Ising model on the 1/5-depleted square lattice, with J₁, J₁′, J₂ and J₃

The infinite 1/5-depleted square lattice consists of the integer points (x, y) with x + 2y not divisible by 5, with metric R² = x² + y². Each site has a spin σ = ±1, and H = Σ J σᵢσⱼ, counting each pair once, with couplings labelled by symmetry class.

class | R² | example | pairs per site
1 | 1 | (1,0) to (2,0) | 1
1′ | 1 | (0,1) to (1,1) | 1/2
2 | 2 | (1,0) to (0,1), ends share no class-1 neighbours | 1
3 | 4 | (1,0) to (3,0), a site at its midpoint | 1

Bound the ground-state energy per site, E₀, for (J₁, J₁′, J₂, J₃) = (3, 1, −1, 1), (−3, −1, 2, −3), (−3, 1, 1, −2) and (1, 1, −1, 1).

With spatial averages C = ⟨σᵢσⱼ⟩, the energy per site is E = J₁C₁ + (1/2)J₁′C₁′ + J₂C₂ + J₃C₃. An inequality that holds in every state of a small cluster can be averaged over all the cluster's symmetry images. That makes it a linear constraint on these moments in any configuration, periodic or not. Below, a, b, c, … are the values on a cluster's sites, in order, and brackets give the classes of their pairs. Each step adds a constraint that the last optimum violates, and minimizes E again. The steps were picked from a wider search, with the final certificate known.

For (3, 1, −1, 1), E = 3C₁ + (1/2)C₁′ − C₂ + C₃. Term by term, E ≥ −11/2 at the moments (C₁, C₁′, C₂, C₃) = (−1, −1, 1, −1).
On the straight row a (1,0), b (2,0), c (3,0) [ab in class 1; bc in 1′; ac in 3], ⟨(a+b+c)²⟩ = 3 + 2C₁ + 2C₁′ + 2C₃ ≥ 1, as the sum is odd, so L₁ = 1 + C₁ + C₁′ + C₃ ≥ 0. It was −2 at the last optimum; now linear programming gives E ≥ −9/2 at (−1, 1, 1, −1).
On the right triangle a (1,0), b (0,1), c (1,1) [ac in 1; bc in 1′; ab in 2], (a−b+c)² ≥ 1 gives L₂ = 1 + C₁ − C₁′ − C₂ ≥ 0. It was −2; now E ≥ −7/2 at (−1, −1, 1, 1).
The certificate is E + 7/2 = L₁ + (1/2)L₂ + (3/2)(1 + C₁) + (1/2)(1 − C₂), in which no term is negative. From above, a search of periodic cells suggests σ = −1 only where x + y ≡ 0 mod 2 (8-site cell). Per cell 8 of 8, 4 of 4, 0 of 8 and 0 of 8 pairs are antiparallel, which matches the optimum, so E₀ = −7/2.
Relative to the ordering energy (a uniformly random configuration’s energy minus this one’s), 7/2, the gap went 57%, 29%, 0, and dropping one constraint reopens it to 57% (L₁) or 29% (L₂). For general couplings the multipliers are J₃ on L₁, (2J₃ − J₁′)/2 on L₂, (2J₁ + J₁′ − 4J₃)/2 on (1 + C₁) and (J₁′ − 2J₂ − 2J₃)/2 on (1 − C₂). Varying J₂ alone, the proof holds for J₂ ≤ −1/2. Above −1/2 the structure is beaten by σ = −1 only where 2x − y ≡ 2, 3 mod 5 (4-site cell), with moments (−1, 1, −1, −1).

For (−3, −1, 2, −3), E = −3C₁ − (1/2)C₁′ + 2C₂ − 3C₃. With L₁ and L₂, E ≥ −17/2 at (1, 1, −1, 1).
On the sites of L₂, (a+b−c)² ≥ 1 gives L₃ = 1 − C₁ − C₁′ + C₂ ≥ 0. It was −2; now E ≥ −15/2 at (1, −1, −1, 1).
On the sites of L₁, (b+c−a)² ≥ 1 gives L₄ = 1 − C₁ + C₁′ − C₃ ≥ 0. It was −2; now E ≥ −5 at (0, 0, −1, 1).
The certificate is E + 5 = (7/4)L₃ + (5/4)L₄ + (1/4)(1 + C₂) + (7/4)(1 − C₃). Take σ = −1 only where y ≡ 0 mod 2 (8-site cell). Per cell 4 of 8, 2 of 4, 8 of 8 and 0 of 8 pairs are antiparallel, which matches the optimum, so E₀ = −5.
Relative to the ordering energy, 5, the gap went 70%, 50%, 0, and dropping one constraint reopens it to 70% (L₃) or 50% (L₄). As C₁ = −(1/2)L₃ − (1/2)L₄ + (1/2)(1 + C₂) + (1/2)(1 − C₃), any configuration within ε of E₀ has −(2/5)ε ≤ C₁ ≤ 2ε.

For (−3, 1, 1, −2), E = −3C₁ + (1/2)C₁′ + C₂ − 2C₃. With L₁ to L₄, E ≥ −7/2 at (1, 1, 1, 1).
The certificate is E + 7/2 = L₃ + (3/2)L₄ + (1/2)(1 − C₁) + (1/2)(1 − C₃). Take σ = +1 everywhere. Per cell 0 of 4, 0 of 2, 0 of 4 and 0 of 4 pairs are antiparallel, which matches the optimum, so E₀ = −7/2.
Relative to the ordering energy, 7/2, dropping one constraint reopens the gap to 57% (L₃) or 86% (L₄). For general couplings the multipliers are J₂ on L₃, (J₁′ + 2J₂)/2 on L₄, (−2J₁ − J₁′ − 4J₂)/2 on (1 − C₁) and (−J₁′ − 2J₂ − 2J₃)/2 on (1 − C₃). Varying J₂ alone, the proof holds for 0 ≤ J₂ ≤ 5/4. Above 5/4 the structure is beaten by σ = −1 only where y ≡ 0 mod 2 (8-site cell), with moments (0, 0, −1, 1).

For (1, 1, −1, 1), E = C₁ + (1/2)C₁′ − C₂ + C₃. With L₁ to L₄, E ≥ −2 at (0, 0, 1, −1).
The certificate is E + 2 = (3/4)L₁ + (1/4)L₂ + (3/4)(1 − C₂) + (1/4)(1 + C₃). Take σ = −1 only where 2x − y ≡ 1, 2, 8, 9 mod 10 (8-site cell). Per cell 4 of 8, 2 of 4, 0 of 8 and 8 of 8 pairs are antiparallel, which matches the optimum, so E₀ = −2.
Relative to the ordering energy, 2, dropping one constraint reopens the gap to 75% (L₁) or 25% (L₂). The simpler choice of σ = −1 only where 2x − y ≡ 2, 3 mod 5 (4-site cell) has moments (−1, 1, −1, −1), so the certificate's nonzero term is 1 − C₂ = 2, and it lies (3/4)·2 = 3/2 above the lower bound.

The searches whose results were kept took under 0.01 s, with candidate clusters and inequalities already listed.